Casimir bounds for Fe₈ as a strip of 6 edge-sharing triangles

All 8 sites are Fe³⁺ (s = 5/2). H = Σ J Sᵢ·Sⱼ over 13 bonds (model values, cm⁻¹):
J = 20 on 1–3, 2–4, 3–5, 4–6, 5–7, 6–8
J = 10 on 1–2, 2–3, 3–4, 4–5, 5–6, 6–7, 7–8
Bound E₀, the lowest of its 1,679,616 energies, by splitting H into solvable pieces.

Bounds are rounded outwards (lower ones down, upper ones up). Gaps, the slack and its shares come from the printed numbers.

If H is a sum of pieces, E₀ is at least the sum of their lowest eigenvalues. S(A) sums the spins on the sites A, so S(A)² = Σ s(s+1) + 2Σ Sᵢ·Sⱼ. Two such spins of sizes a and b, coupled to c (written a ⊗ b → c), have S(A)·S(B) = [c(c+1) − a(a+1) − b(b+1)]/2. Images are under (1 8)(2 7)(3 6)(4 5).

Minimizing each bond, E₀ ≥ −7×10×(5/2)×(5/2 + 1) − 6×20×(5/2)×(5/2 + 1) = −1662.5. That would need S₃·S(1,2,4,5) = −4×8.75 = −35, below its minimum −27.5.

A star is a site with some of its neighbours. A linear program shares the couplings among stars:
  10 S₃·S(1,2,4) ≥ −10×(5/2)×(15/2 + 1) = −212.5; likewise S₆·S(5,7,8)
  5 S₄·S(2,5,6) ≥ −5×(5/2)×(15/2 + 1) = −106.25; likewise S₅·S(3,4,7)
  10 S₁·S(2,3) ≥ −10×(5/2)×(5 + 1) = −150; likewise S₈·S(6,7)
  15 S₄·S(2,6) ≥ −15×(5/2)×(5 + 1) = −225; likewise S₅·S(3,7)
Pairs in several pieces get their full J: 2×10 = 20 on 1–3; 15 + 5 = 20 on 2–4, 3–5; 2×5 = 10 on 4–5 (and pairs equivalent by symmetry). So E₀ ≥ −2×212.5 − 2×106.25 − 2×150 − 2×225 = −1387.5. No weights do better: ⟨Sᵢ·Sⱼ⟩ = −6.25 on 1–2, 2–3, 3–4, 3–5, 4–5, 4–6, 5–6, 6–7, 7–8; −8.75 on 1–3, 2–4, 5–7, 6–8 obeys all such inequalities at this energy. But it makes S(1,2,3)² = 26.25 + 2×(−2×6.25 − 8.75) = −16.25, below its minimum 0.75.

Adding triangles:
  5 S(1,2,3)² ≥ 5×(1/2)×(3/2) = 3.75; likewise S(6,7,8)²
  2.5 S(3,4,5)² ≥ 2.5×(1/2)×(3/2) = 1.875; likewise S(4,5,6)²
  5 S₄·S(2,3) ≥ −5×(5/2)×(5 + 1) = −75; likewise S₅·S(6,7)
  15 S₄·S(2,6) ≥ −15×(5/2)×(5 + 1) = −225; likewise S₅·S(3,7)
  10 S₁·S₃ ≥ −10×(5/2)×(5/2 + 1) = −87.5; likewise S₆·S₈
Pairs in several pieces get their full J: 2×10 = 20 on 1–3; 15 + 5 = 20 on 2–4, 3–5; 2×5 = 10 on 3–4, 4–5 (and pairs equivalent by symmetry). Subtract the squares' s(s+1) terms, 45×8.75 = 393.75. So E₀ ≥ 2×3.75 + 2×1.875 − 2×75 − 2×225 − 2×87.5 − 393.75 = −1157.5. Bicliques such as S(1,4)·S(2,3) gain nothing.

S(A)², S(B)² and S(A)·S(B) commute, so mixed pieces are solvable too, bonded or not:
  5 S₃·S(1,2,4,5) + 1.25 S(1,2,4,5)² is least at 5/2 ⊗ 5 → 5/2: 5×(−15) + 1.25×30 = −37.5 [2 images]
  7.5 S₂·S(1,3,4) + 2.5 S(1,3,4)² is least at 5/2 ⊗ 7/2 → 1: 7.5×(−11.25) + 2.5×15.75 = −45 [2 images]
  −2.5 S(2,4)·S(5,7) + 2.5 S(2,4)² + 2.5 S(5,7)² is least at 0 ⊗ 0 → 0: −2.5×0 + 2.5×0 + 2.5×0 = 0
  −2.5 S(2,7)·S(3,6) + 1.25 S(2,7)² is least at 5 ⊗ 5 → 10: −2.5×25 + 1.25×30 = −25
  −7.5 S₁·S(4,5) + 1.875 S(4,5)² is least at 5/2 ⊗ 5 → 15/2: −7.5×12.5 + 1.875×30 = −37.5 [2 images]
  10 S₃·S(1,5) + 2.5 S(1,5)² is least at 5/2 ⊗ 5 → 5/2: 10×(−15) + 2.5×30 = −75 [2 images]
  5 S₄·S(2,6) + 1.25 S(2,6)² is least at 5/2 ⊗ 5 → 5/2: 5×(−15) + 1.25×30 = −37.5 [2 images]
Pairs in several pieces get their full J: 7.5 + 2.5 = 10 on 1–2; 10 + 2×5 = 20 on 1–3, 3–5; 5 + 2.5 − 7.5 = 0 on 1–4, 1–5; 7.5 + 5 − 2.5 = 10 on 2–3; 7.5 + 2×5 + 2.5 = 20 on 2–4; 2.5 − 2.5 = 0 on 2–5, 2–6, 2–7; 2×5 = 10 on 3–4; 2×3.75 + 2×2.5 − 2.5 = 10 on 4–5 (and pairs equivalent by symmetry). Subtract the squares' s(s+1) terms, 60×8.75 = 525. So E₀ ≥ −2×37.5 − 2×45 − 25 − 2×37.5 − 2×75 − 2×37.5 − 525 = −1015.

Any state's mean energy bounds E₀ from above. A collinear state with 2, 3, 6, 7 down frustrates 2–3, 4–5, 6–7 and gives −6×125 − 4×62.5 + 3×62.5 = −812.5. In a coupled state Sᵢ acts as gᵢS(A) (projection theorem), with g = 1 at first. Joining A to B adds the energy K times the product S(A)·S(B), where K = Σ J gᵢgⱼ over the bonds between them:
  Align S(1,4) to 5: g = 1/2.
  Align S(3,6) to 5: g = 1/2.
  Align S(5,8) to 5: g = 1/2.
  S(5,8) with S₇, 5 ⊗ 5/2 → 5/2: product (8.75 − 30 − 8.75)/2 = −15, K = 20×(1/2) + 10×(1/2) = 15, energy −225; g scales by (30 − 15)/8.75 = 12/7 and −5/7.
  S(1,4) with S₂, 5 ⊗ 5/2 → 5/2: product (8.75 − 30 − 8.75)/2 = −15, K = 10×(1/2) + 20×(1/2) = 15, energy −225; g scales by (30 − 15)/8.75 = 12/7 and −5/7.
  S(1,2,4) with S(5,7,8), 5/2 ⊗ 5/2 → 5: product (30 − 8.75 − 8.75)/2 = 6.25, K = 10×(6/7)×(6/7) = 360/49, energy 2250/49; g scales by 1/2 and 1/2.
  S(1,2,4,5,7,8) with S(3,6), 5 ⊗ 5 → 0: product (0 − 30 − 30)/2 = −30, K = 4×20×(3/7)×(1/2) + 2×10×(−5/14)×(1/2) + 2×10×(3/7)×(1/2) = 125/7, energy −3750/7.
So E₀ ≤ −2×225 + 2250/49 − 3750/7 = −46050/49, with S = 0.

method | certified E₀ | relative gap to −971.52
13 bonds | ≥ −1662.50 | 71%
+ 54 stars | ≥ −1387.50 | 43%
+ 6 triangles | ≥ −1157.50 | 19%
+ 5 bicliques | ≥ −1157.50 | 19%
12 pieces as above | ≥ −1015.00 | 4.5%
best mixed pieces found (0.1 s) | ≥ −1012.51 | 4.2%
SDP, ⟨O†O⟩ ≥ 0 for O linear in the spins (16 moments, <0.1 s) | ≥ −1138.08 | 17%
SDP, O quadratic (230 moments, 0.1 s) | ≥ −975.45 | 0.40%
collinear | ≤ −812.50 | 16%
coupled | ≤ −939.79 | 3.3%
matrix-product state (80 multiplets kept, S = 0, 0.9 s) | ≤ −971.52 | 0

Uncertified ⟨Sᵢ·Sⱼ⟩, averaged over images, in the matrix-product state (coupled state in brackets): −6.48 (−7.50) on 1–2, −7.42 (−6.43) on 1–3, 5.01 (5.36) on 2–3, −7.76 (−7.50) on 2–4, −4.89 (−6.43) on 3–4, −6.84 (−6.43) on 3–5, 3.66 (4.59) on 4–5. The last split's slack, −971.52 + 1015 = 43.48, divides among its pieces by how far their means in that state (from unrounded correlations) exceed their minima:
piece | mean | minimum | share with images
7.5 S₂·S(1,3,4) + 2.5 S(1,3,4)² | −38.2 | −45 | 31%
−2.5 S(2,4)·S(5,7) + 2.5 S(2,4)² + 2.5 S(5,7)² | 9.3 | 0 | 21%
−7.5 S₁·S(4,5) + 1.875 S(4,5)² | −34.2 | −37.5 | 15%
10 S₃·S(1,5) + 2.5 S(1,5)² | −72.0 | −75 | 14%
5 S₃·S(1,2,4,5) + 1.25 S(1,2,4,5)² | −35.7 | −37.5 | 8%
−2.5 S(2,7)·S(3,6) + 1.25 S(2,7)² | −22.1 | −25 | 7%
5 S₄·S(2,6) + 1.25 S(2,6)² | −36.69 | −37.5 | 4%